Random springs in a harmonic tetragonal lattice: the zero-point energy

Atoms of mass 1 on the infinite tetragonal lattice (square layers directly above one another) have one displacement x each. A site has 4 in-plane bonds and 2 interlayer bonds. A bond costs ½K(x_i − x_j)², with K = 2 (in-plane) and 1 (interlayer), and each site has a tether x². Independently, with probability 1/2, each interlayer bond has its stiffness multiplied by 4.
Bound the quantum ground-state energy per atom, e, with ħ = 1.

Bounds and ranges, including those in percent, are rounded outwards (lower ends down, upper ends up). Gaps and other percentages come from the printed bounds.

Let ξ = 1 or 4 be the factor on an interlayer bond's stiffness, so that ξ_k = ⟨ξᵏ⟩ = 5/2, 17/2, 65/2, 257/2. With D the force-constant matrix in mass-weighted coordinates, e = ½ tr √D per atom. This is 1.701683 to 1.701684 if every ξ = 1, and 2.076403 to 2.076404 if every ξ = 4. It is jointly concave in the ξ's and, as a trace norm, jointly convex in their square roots. By Jensen's inequality, the uniform crystal with ξ = 5/2 gives e ≤ 1.9018, and that with ξ = 9/4 = ⟨√ξ⟩² gives e ≥ 1.8705. Raising one ξ lowers D^(−1/2), and with it the slope of e in any other, so e is also concave in the probability. Two pure domains thus give e ≥ 1/2 × 1.701683 + 1/2 × 2.076403 ≥ 1.8890.

At most μ₀ = 1 mode per atom can have ω > 0. The moments μ_k = tr Dᵏ per atom are sums over closed walks on the springs. Staying on one has the weight K(1/m_i + 1/m_j), and stepping to another at the same atom ±K/m (a tether is a spring with one end fixed). Using one interlayer bond j times brings a factor ξ_j:
μ₁ = 10 + 2ξ₁ = 15
μ₂ = 116 + 40ξ₁ + 4ξ₂ + 2ξ₁² = 525/2
μ₃ = 1480 + 696ξ₁ + 120ξ₂ + 60ξ₁² + 8ξ₃ + 12ξ₁ξ₂ = 5130
μ₄ = 20176 + 11840ξ₁ + 2656ξ₂ + 1520ξ₁² + 320ξ₃ + 480ξ₁ξ₂ + 16ξ₄ + 32ξ₁ξ₃ + 18ξ₂² + 4ξ₁²ξ₂ = 108621

Now 2e sums ω over the modes, and μ_k sums ω²ᵏ. By Hölder's inequality, e ≤ ½√(μ₀μ₁) ≤ 1.9365 and e ≥ ½√(μ₁³/μ₂) ≥ 1.7928. Polynomials that are nonnegative for ω ≥ 0 and have no odd power beyond ω, summed over the modes, do better:
(ω − 3)²(ω − 5)²(ω² + 16ω + 79) = ω⁶ − 83ω⁴ + 3811ω² − 15360ω + 17775 ≥ 0, so 30720e ≤ 17775μ₀ + 3811μ₁ − 83μ₂ + μ₃, or e ≤ 1.8973.
ω(ω − 4)²(ω − 5)²(101ω³ + 1818ω² + 11821ω + 29160) = 101ω⁸ − 8682ω⁶ + 291381ω⁴ − 5769200ω² + 11664000ω ≥ 0, so 23328000e ≥ 5769200μ₁ − 291381μ₂ + 8682μ₃ − 101μ₄, or e ≥ 1.8697.

Such polynomials with n double roots need the moments up to μ_2n, and the best roots are Gauss nodes. The moments are exact, from an expansion in the fluctuations of ξ with the listed number of terms.
n | μ_2n/μ_(2n−1) | terms | e ≥ | e ≤ | gap/upper bound | seconds from n − 1 to n
2 | 21.2 | 76 | 1.8780 | 1.8965 | 0.98% | 0.003
3 | 23.5 | 448 | 1.8894 | 1.8936 | 0.22% | 0.006
4 | 24.9 | 2484 | 1.89201 | 1.89310 | 0.058% | 0.02
5 | 25.9 | 13372 | 1.89269 | 1.89301 | 0.017% | 0.07
6 | 26.6 | 70904 | 1.892886 | 1.892982 | 0.0051% | 0.4
8 | 27.5 | 1941894 | 1.892965 | 1.892976 | 0.00058% | 20
In all, 1.892965 ≤ e ≤ 1.892976.

The random mixture lies 0.207% to 0.209% above two pure domains. At other probabilities, with n = 7:
probability | μ₁ | μ₂ | e ≥ | e ≤ | excess over domains
0.1 | 12.6 | 181.38 | 1.740564 | 1.740583 | 0.080% to 0.083%
0.25 | 13.5 | 211.125 | 1.798302 | 1.798327 | 0.163% to 0.166%
0.75 | 16.5 | 316.125 | 1.985630 | 1.985665 | 0.146% to 0.149%
0.9 | 17.4 | 349.38 | 2.040306 | 2.040343 | 0.067% to 0.070%